Carrying a lower bound's operators from one molecule to another: one C–H σ bond and one unpaired electron of CH₃CH₂···H···BeH with H1 1.09 Å from C2 and 2.57 Å from Be

The reacting complex CH₃CH₂···H···BeH, with H1 1.09 Å from C2 and 2.57 Å from Be, in a straight line. We keep 3 electrons in 3 localized ROHF/6-31G orbitals of the doublet, and freeze the other 20. Filled in the mean field: 1 = σ(H1–C2). Half filled: 2 = sp(Be). Empty: 3 = σ*(H1–C2).

Let a_p and b_p remove an up and a down electron from orbital p, and E_pq = a_p†a_q + b_p†b_q. Then H = Σ h_pq E_pq + ½ Σ (pq|rs) (E_pq E_rs − δ_qr E_ps) is defined by these rounded integrals, with h_pq = h_qp and (pq|rs) = (qp|rs) = (rs|pq). Any others are set to zero. That can drop small repulsion integrals, apart from their mean field, which we add to h. With that and the rounding, this H is only a model of the active space. Energies are in millihartree.
h11 = −1551, h22 = −766, h33 = −637, h12 = 24, h13 = −61, h23 = −71
(11|11) = 676, (11|22) = 238, (11|33) = 636, (22|22) = 413, (22|33) = 247, (33|33) = 646
(12|12) = 11, (13|13) = 159, (23|23) = 14
(11|12) = −46, (11|13) = 21, (11|23) = 45, (22|12) = 22, (22|13) = 36, (22|23) = −30, (33|12) = −38, (33|13) = 33, (33|23) = 44
(12|13) = 20, (12|23) = −8, (13|23) = −15

E₀ is the lowest energy of this finite-basis H for 3 electrons with total spin 1/2. ⟨H⟩ is linear in the moments γ_pq = ⟨E_pq⟩ and Γ(pq|rs) = ⟨E_pq E_rs⟩ − δ_qr γ_ps, the spin-free one- and two-electron reduced density matrices (RDMs). As H is real, we can take the state to be real, with γ_pq = γ_qp and Γ(pq|rs) = Γ(rs|pq) = Γ(qp|sr). Minimizing ⟨H⟩ over all values of the moments that meet a chosen set of necessary conditions is a semidefinite program, and gives a lower bound (the variational 2-RDM method, or bootstrap).

Our operators are the excitations E_pq, the triplet excitations M_pq = √6 b_p†a_q, the singlet pairs S_pq = b_q a_p + b_p a_q, the triplet pairs T_pq = √6 a_q a_p, the hole pairs S† and T†, and c_p = √2 a_p and c†. The square roots only clear fractions. Averaging a state over all directions of its spin leaves γ and Γ unchanged, so we always do so, for trial states too. Then γ and Γ determine the averages of our operators' products. Normal ordering gives
⟨E_pq†E_rs⟩ = δ_pr γ_qs + Γ(qp|rs)
⟨S_pq†S_rs⟩ = Γ(pr|qs) + Γ(ps|qr)
For holes, add 2δ_pq w_rs + 2δ_rs w_pq − δ_ps w_rq − δ_rq w_ps to each Γ(pq|rs), where w = δ − γ.

The N-representability conditions that we impose are:
- Sum rules, two for the number of electrons and one for the total spin: Σ γ_pp = 3, Σ_r Γ(pq|rr) = 2γ_pq and Σ Γ(pq|qp) = 0.
- Box bounds: 0 ≤ γ_pp ≤ 2, 0 ≤ Γ(pp|qq) ≤ 4, and any other γ is within ±1 and Γ within ±2.
- ⟨A†A⟩ ≥ 0 for each single operator A above.
- The square O†O has ⟨O†O⟩ ≥ 0 for every real combination O of the operators in a chosen basis, so that their moment matrix ⟨A†B⟩ is positive semidefinite. It has a block for each type of operator, and the constant 1 counts as type E. Complete blocks give the P (S, T), Q (S†, T†) and G (E, M) conditions.

This H is small enough to diagonalize, so we do that first. To make a trial state, we take the main kets of the exact lowest state, and optimize and round their amplitudes. This trial state, which we don't normalize, gives an upper bound. In its kets, pq creates the singlet pair a_p†b_q† + a_q†b_p†, pp creates a_p†b_p†, and a lone p creates a_p†.
ψ = 200|11 2⟩ − 18|33 2⟩ + 3|22 3⟩ − 2|23 1⟩ − 2|33 1⟩
Its energy is U ≈ −2741.544, and its correlation energy, counted from its first ket, is 14.5. The orbitals hold 1.98, 1.00 and 0.02 electrons. By the gap we mean U minus the lower bound, and by a gain or loss a rise or fall of the lower bound. We also solve with complete blocks beforehand, and use that bound and E₀ to judge our progress and decide when to stop.

We start with the operators that come nearest to annihilating ψ, those whose ⟨A†A⟩ in ψ is under 0.2 times its average over all states with this number and spin:
Block E: E12, E13, E23, E33
Block M: M11, M12, M13, M23, M33
Block S: all but S11 and S12
Block S†: all but S23† and S33†
Block T: T13, T23
Block T†: T12†, T13†
Block c: c3
Block c†: c1†
The bound is then −3227.

At each step we look for single operators or small groups that would rule out the current minimizer, and shortlist them, mainly by cheap estimates that use ψ. We try each candidate by solving again, and keep the one that raises the bound most per operator. Those that we show or work through are picked afterwards: the winner, and a sample that favours large gains and violations. Choices are made before rounding, and ties or very near ties are broken arbitrarily. Gains, losses and computed bounds follow from the rounded gaps, so a very small gain or loss shows as zero. Moments, matrix entries, weights and other diagnostics are each rounded from unrounded values, so they can disagree in the last digits, or show as zero when small. Numbers are computed in floating point unless they are called proved. Proved bounds are rounded outwards, and the windows between them come from the printed numbers, as do percentages. By the minimizer we mean the optimal moments, taken near their analytic centre if they aren't unique.

In tables, O combines the new operators, and perhaps some already in the basis, so that its square has a negative average at the minimizer.

Steps 1 to 4, showing only what we keep:
step | gap | add | O | ⟨O†O⟩ | in ψ | gain
1 | 485 | M31 | M12 + M13 − M31 | −18 | 4.9 | 449
2 | 36.1 | M22 | M13 + 0.7 M22 | −4.1 | 1.5 | 33.6
3 | 2.482 | M21 | M13 − 0.1 M21 − 0.1 M31 | −0.030 | 0.023 | 1.332
4 | 1.150 | M32 | M33 + 0.1 M32 | −0.025 | 0.031 | 0.903

With 4 operators added, the gap is 0.247. We stop here, and accept this gap against the 0.082 that complete blocks would leave. We try removing each operator in turn, and drop 10 that add little. We keep these, with a gap of 0.247:
Complete blocks: M
Block S: all but S11 and S12
Block S†: all but S23† and S33†

The dual solution is a certificate: it writes ⟨H⟩ as the bound plus nonnegative terms, such as weighted squares. A term's slack is its value in ψ, so the slacks add up to the gap and show where the bound, or ψ, falls short. In a tight certificate, an operator's square can therefore have a large weight only if the operator nearly annihilates ψ. A certificate's split into squares isn't unique, so squares that we quote in different places can come from different splits.

The sum-of-squares certificate for the conditions that we chose, rounded to rational numbers and verified in exact arithmetic, proves E₀ ≥ −2741.791. These are some of its main squares:
weight | operator | slack
437 | S13 − 0.16 S22 − 0.06 S23 + … | 0.024
297 | M13 − 0.09 M31 − 0.06 M23 + 0.05 M12 + … | 0.078
97 | S22 − 0.42 S23 + 0.05 S33 | 0.011
71 | S22† + 0.89 S13† + 0.46 S12† + 0.03 S11† | 0.013
Since S13 takes an electron from the nearly empty σ*(H1–C2), it nearly annihilates ψ, and its square averages to only 0.0002 there.
To see why M13 and M31 go together, note that M13|33 2⟩ = −M31|11 2⟩. These kets have amplitudes −18 and 200 in ψ, so they cancel in M13 − 0.09 M31. Its square averages to 0.0013 in ψ, against 0.049 for M13 alone.
Since S23 takes an electron from the nearly empty σ*(H1–C2), it nearly annihilates ψ, and its square averages to only 0.0087 there.

With the trial state, we have proved −2741.791 ≤ E₀ ≤ −2741.543, a window of 0.248, or 1.7% of ψ's correlation energy. Our earlier diagonalization gave E₀ ≈ −2741.592, so the lower bound is off by 0.199 and the upper by 0.049.

The next molecule: The reacting complex CH₃O···F···SiH₃, with F 1.46 Å from O and 2.37 Å from Si, in a straight line. We keep 3 electrons in 3 localized ROHF/6-31G* orbitals of the doublet, and freeze the other 40. Filled in the mean field: 1 = σ(F–O). Half filled: 2 = sp(Si). Empty: 3 = σ*(F–O). We choose molecules whose active orbitals, when localized, have the same pattern of σ and π bonds, if any. We number each one's orbitals to match the last as well as we can, by their integrals and mean-field density, and carry each operator over by those numbers. H now has these integrals:
h11 = −1857, h22 = −785, h33 = −1096, h12 = −4, h13 = −135, h23 = 142
(11|11) = 744, (11|22) = 260, (11|33) = 665, (22|22) = 387, (22|33) = 257, (33|33) = 670
(12|12) = 22, (13|13) = 222, (23|23) = 46
(11|12) = 34, (11|13) = 94, (11|23) = −94, (22|12) = −30, (22|13) = 28, (22|23) = 41, (33|12) = 49, (33|13) = 9, (33|23) = −105
(12|13) = −46, (12|23) = −26, (13|23) = 37

As before, we first diagonalize H, solve with complete blocks, and make a trial state:
ψ = 50|11 2⟩ − 8|33 2⟩ + 2|12 3⟩ − 2|22 3⟩ + 2|33 1⟩
Its energy is U ≈ −3297.474, and its correlation energy, counted from its first ket, is 40. The orbitals hold 1.94, 1.00 and 0.06 electrons.

With the same 17 operators, the bound is −3307.79 and the gap is 10.32. This is what removing some of them would lose, for the last H and for this one:
operator | loss before | loss now
M11 | 0.243 | 0.68
M13 | 306 | 420
M21 | 1.901 | 12.47
M23 | 0.176 | 5.76
S13 | 0.167 | 3.63
S23 | 1.377 | 14.33
S13† | 0.235 | 5.11

If a square averages to −v at the minimizer, forcing it up to zero should raise the bound by about kv²/2, where k is its stiffness. A new operator often gains more than that, since it allows other squares too. One extra solve gives the stiffness of every square: 1/k = gᵀ(∇²Φ)⁻¹g, where g is the gradient of that average with respect to the independent moments, and Φ = −μ Σ log det is the interior-point solver's barrier, summed over the blocks and scalar inequalities, at the central path's point with μ = gap/200.

Step 1. The gap is 10.32. We try 6 candidates.
Slack in each block or other part of the certificate, leaving out any that rounds to zero: M 7.1, S 1.5, S† 1.7.
(a) The minimizer has Γ(11|11) = 1.783 (1.94 in ψ), γ11 = 1.884, γ33 = 0.12, Γ(13|13) = −0.36 and Γ(33|33) = 0.04. For O = S11† + 0.2 S33†,
⟨O†O⟩ = [4 − 4γ11 + 2Γ(11|11)] + 0.04[4 − 4γ33 + 2Γ(33|33)] + 0.8Γ(13|13) = 0.030 + 0.144 − 0.288 = −0.114, against 0.012 in ψ.
Adding S33† would give the enlarged matrix the lowest eigenvalue −0.14, whose eigenvector's square has stiffness 880, which suggests a gain of 8.6. It gains 3.49.
(b) The minimizer has Γ(12|22) = 0.130 (0.00 in ψ; coefficient −60 in ⟨H⟩, counting every term with this moment), Γ(22|23) = −0.042 (−0.01 in ψ; coefficient 82 in ⟨H⟩), Γ(11|22) = 1.88, Γ(12|21) = −0.87, Γ(12|23) = 0.11, Γ(13|22) = 0.04, Γ(22|22) = 0.027, Γ(22|33) = 0.09 and Γ(23|32) = 0.04. For O = S22 + 0.6 S23 − 0.3 S12,
⟨O†O⟩ = 2Γ(22|22) + 0.36[Γ(22|33) + Γ(23|32)] + 0.09[Γ(11|22) + Γ(12|21)] + 2.4Γ(22|23) − 1.2Γ(12|22) − 0.36[Γ(12|23) + Γ(13|22)] = 0.054 + 0.047 + 0.091 − 0.101 − 0.156 − 0.054 = −0.119, against 0.074 in ψ.
Adding S12 would give eigenvalue −0.091 and stiffness 330, so we expect 1.4. It gains 4.01.
Gains from other candidates: E12, E13 and E31 → 4.29; E13 and E31 → 3.30; S11 → 3.03; S23† → 3.41.
We keep S12, which takes a singlet pair from σ(F–O) and sp(Si).

Step 2. The gap is 6.31. We try 7 candidates, and show 6.
Terms with most slack, taking at most one from each block: the square of S12† + 0.96 S11† − 0.68 S13† − 0.23 S22† with weight 19 has 3.2; the square of S23 − 0.86 S33 + 0.76 S13 + 0.33 S22 + … with weight 20 has 1.8.
(a) The minimizer has Γ(23|33) = 0.037 (−0.01 in ψ; coefficient −210 in ⟨H⟩), Γ(33|33) = 0.033 (0.053 in ψ), Γ(13|13) = −0.341 (−0.310 in ψ; coefficient 222 in ⟨H⟩), Γ(11|11) = 1.83, Γ(12|13) = 0.04, Γ(22|33) = 0.09 and Γ(23|32) = 0.03. For O = S33 − 0.4 S23 + 0.2 S11,
⟨O†O⟩ = 2Γ(33|33) + 0.16[Γ(22|33) + Γ(23|32)] + 0.08Γ(11|11) − 1.6Γ(23|33) + 0.8Γ(13|13) − 0.32Γ(12|13) = 0.066 + 0.019 + 0.146 − 0.059 − 0.273 − 0.013 = −0.114, against 0.017 in ψ.
Adding S11 would give eigenvalue −0.11 and stiffness 1100, so we expect 6.7, except that a gain can't exceed the gap. It gains 2.70.
(b) The minimizer has Γ(13|31) = −0.071 (0.00 in ψ; coefficient 222 in ⟨H⟩), γ11 = 1.90, γ33 = 0.097, Γ(13|23) = −0.03 and Γ(13|32) = −0.03. For O = E13 + 0.2 E23 + 0.2 E31,
⟨O†O⟩ = [γ33 + Γ(13|31)] + 0.04[γ33 + Γ(23|32)] + 0.04[γ11 + Γ(13|31)] + 0.4Γ(13|32) + 0.4Γ(13|13) + 0.08Γ(13|23) = 0.026 + 0.005 + 0.073 − 0.012 − 0.136 − 0.002 = −0.046, against 0.0090 in ψ.
Adding E13, E23 and E31 would give eigenvalue −0.043 and stiffness 5700, so we expect 5.3. They gain 3.34.
(c) The minimizer has Γ(11|11) = 1.832 (1.94 in ψ) and γ11 = 1.903. For O = S11† + 0.2 S33†,
⟨O†O⟩ = [4 − 4γ11 + 2Γ(11|11)] + 0.04[4 − 4γ33 + 2Γ(33|33)] + 0.8Γ(13|13) = 0.052 + 0.147 − 0.273 = −0.074, against 0.012 in ψ.
Adding S33† would give eigenvalue −0.11 and stiffness 1300, so we expect 7.9, except that a gain can't exceed the gap. It gains 2.82.
Gains from other candidates: E12, E13 and E31 → 3.46; E13 and E31 → 2.77; S23† → 0.58.
We keep S33†, which puts a singlet pair into σ*(F–O). Note that S11†|33 2⟩ = S33†|11 2⟩. These kets have amplitudes −8 and 50 in ψ, so they cancel in S11† + 0.16 S33†. Its square averages to 0.0062 in ψ, against 0.11 for S11† alone. The new certificate has S33† in the square of S11† + 0.63 S12† + 0.18 S33† + 0.04 S13† + …, with weight 23.

Step 3. The gap is 3.49. We try 6 candidates, and show 4.
(a) The minimizer has Γ(33|33) = 0.017 (0.05 in ψ), Γ(11|11) = 1.91 and Γ(13|13) = −0.32. For O = S33 + 0.2 S11,
⟨O†O⟩ = 2Γ(33|33) + 0.08Γ(11|11) + 0.8Γ(13|13) = 0.034 + 0.153 − 0.256 = −0.069, against 0.012 in ψ.
Adding S11 would give eigenvalue −0.10 and stiffness 1400, so we expect 7.0, except that a gain can't exceed the gap. It gains 2.17.
(b) The minimizer has Γ(11|12) = −0.030 (0.000 in ψ; coefficient 68 in ⟨H⟩) and Γ(11|11) = 1.913 (1.938 in ψ). For A = S11†, B = S12†, C = S23† and D = S33†,
⟨A†A⟩ = 4 − 4γ11 + 2Γ(11|11) = 0.138
⟨A†B⟩ = −2γ12 + 2Γ(11|12) = −0.028, ⟨B†B⟩ = 2 − γ11 − γ22 + Γ(11|22) + Γ(12|21) = 0.059
⟨A†C⟩ = 2Γ(12|13) = 0.101, ⟨B†C⟩ = −γ13 + Γ(12|23) + Γ(13|22) = 0.116, ⟨C†C⟩ = 2 − γ22 − γ33 + Γ(22|33) + Γ(23|32) = 1.00
⟨A†D⟩ = 2Γ(13|13) = −0.647, ⟨B†D⟩ = 2Γ(13|23) = −0.061, ⟨C†D⟩ = −2γ23 + 2Γ(23|33) = 0.05, ⟨D†D⟩ = 4 − 4γ33 + 2Γ(33|33) = 3.72
So O = A + 0.7B − 0.2C + 0.2D has ⟨O†O⟩ = −0.036, against 0.017 in ψ.
Adding S23† would give eigenvalue −0.025 and stiffness 3300, so we expect 1.0. It gains 0.81.
Gains from other candidates: E12, E13 and E31 → 1.37; E13, E23 and E31 → 0.96.
We keep S11, which takes a singlet pair from σ(F–O). Note that S33|33 2⟩ = S11|11 2⟩. These kets have amplitudes −8 and 50 in ψ, so they cancel in S33 + 0.16 S11. Its square averages to 0.0062 in ψ, against 0.11 for S33 alone. The new certificate has S11 in the square of S13 − 0.62 S33 + 0.51 S23 − 0.09 S11 + …, with weight 72.

With 3 operators added, the gap is 1.315. We stop here, and accept this gap against the 0.525 that complete blocks would leave. We try removing each operator in turn, but drop none.

The sum-of-squares certificate for the conditions that we chose, rounded to rational numbers and verified in exact arithmetic, proves E₀ ≥ −3298.790. These are some of its main squares:
weight | operator | slack
189 | M13 − 0.17 M33 − 0.16 M31 − 0.1 M12 + … | 0.43
161 | S13 − 0.33 S33 + 0.33 S23 − 0.07 S22 + … | 0.10
28 | S11† + 0.38 S12† + 0.17 S33† | 0.43
11 | S33 − 0.56 S23 + 0.18 S11 + 0.11 S12 | 0.07
Note that M13|33 2⟩ = −M31|11 2⟩. These kets have amplitudes −8 and 50 in ψ, so they cancel in M13 − 0.16 M31. Its square averages to 0.014 in ψ, against 0.16 for M13 alone.

With the trial state, we have proved −3298.790 ≤ E₀ ≤ −3297.474, a window of 1.316, or 3.3% of ψ's correlation energy. Our earlier diagonalization gave E₀ ≈ −3297.585, so the lower bound is off by 1.205 and the upper by 0.111.

The next molecule: The reacting complex CH₂=CH···H···SCH₃, with H1 1.12 Å from C2 and 2.03 Å from S, in a straight line. We keep 3 electrons in 3 localized ROHF/6-31G orbitals of the doublet, and freeze the other 38. Filled in the mean field: 1 = σ(H1–C2). Half filled: 2 = p(S). Empty: 3 = σ*(H1–C2). H now has these integrals:
h11 = −1585, h22 = −903, h33 = −672, h12 = −26, h13 = −62, h23 = 78
(11|11) = 665, (11|22) = 254, (11|33) = 635, (22|22) = 458, (22|33) = 266, (33|33) = 653
(12|12) = 22, (13|13) = 157, (23|23) = 21
(11|12) = 63, (11|13) = 21, (11|23) = −52, (22|12) = −37, (22|13) = 33, (22|23) = 42, (33|12) = 53, (33|13) = 33, (33|23) = −50
(12|13) = −25, (12|23) = −16, (13|23) = 22

As before, we first diagonalize H, solve with complete blocks, and make a trial state:
ψ = 500|11 2⟩ − 43|33 2⟩ − 11|22 3⟩ − 10|23 1⟩ + 8|33 1⟩ − 5|13 2⟩
Its energy is U ≈ −2936.887, and its correlation energy, counted from its first ket, is 14.9. The orbitals hold 1.98, 1.00 and 0.02 electrons.

With the same 20 operators, the bound is −2937.126 and the gap is 0.239. This is what removing some of them would lose, for the last H and for this one:
operator | loss before | loss now
M11 | 0.084 | 0.015
M13 | 6.75 | 2.84
S12 | 3.43 | 0.430
S13 | 1.126 | 0.280
S22 | 14.68 | 1.804
S23 | 17.09 | 2.124
S33 | 7.31 | 0.621
S11† | 3.69 | 0.890
S13† | 2.69 | 0.233
S22† | 2.03 | 1.963

We add nothing here, and accept this gap against the 0.125 that complete blocks would leave. We try removing each operator in turn, but drop none.

The sum-of-squares certificate for the conditions that we chose, rounded to rational numbers and verified in exact arithmetic, proves E₀ ≥ −2937.126. These are some of its main squares:
weight | operator | slack
426 | S13 − 0.25 S33 + 0.13 S23 − 0.07 S22 + … | 0.013
276 | M13 − 0.27 M33 + 0.1 M23 − 0.09 M31 + … | 0.107
97 | S22 + 0.49 S23 − 0.03 S33 + … | 0.004
58 | S13† − 0.45 S12† − 0.25 S11† + … | 0.050
Note that M13|33 2⟩ = −M31|11 2⟩. These kets have amplitudes −43 and 500 in ψ, so they cancel in M13 − 0.086 M31. Its square averages to 0.0034 in ψ, against 0.047 for M13 alone.

With the trial state, we have proved −2937.126 ≤ E₀ ≤ −2936.886, a window of 0.240, or 1.6% of ψ's correlation energy. Our earlier diagonalization gave E₀ ≈ −2936.895, so the lower bound is off by 0.231 and the upper by 0.009.

Here is a summary, with the gap that each H has if we give it the final basis, or complete blocks:
molecule | gap at first | added | dropped | kept | gap then | with the final basis | with complete blocks
1 | 485 | 4 | 10 | 17 | 0.247 | 0.114 | 0.082
2 | 10.32 | 3 | 0 | 20 | 1.315 | 1.315 | 0.525
3 | 0.239 | 0 | 0 | 20 | 0.239 | 0.239 | 0.125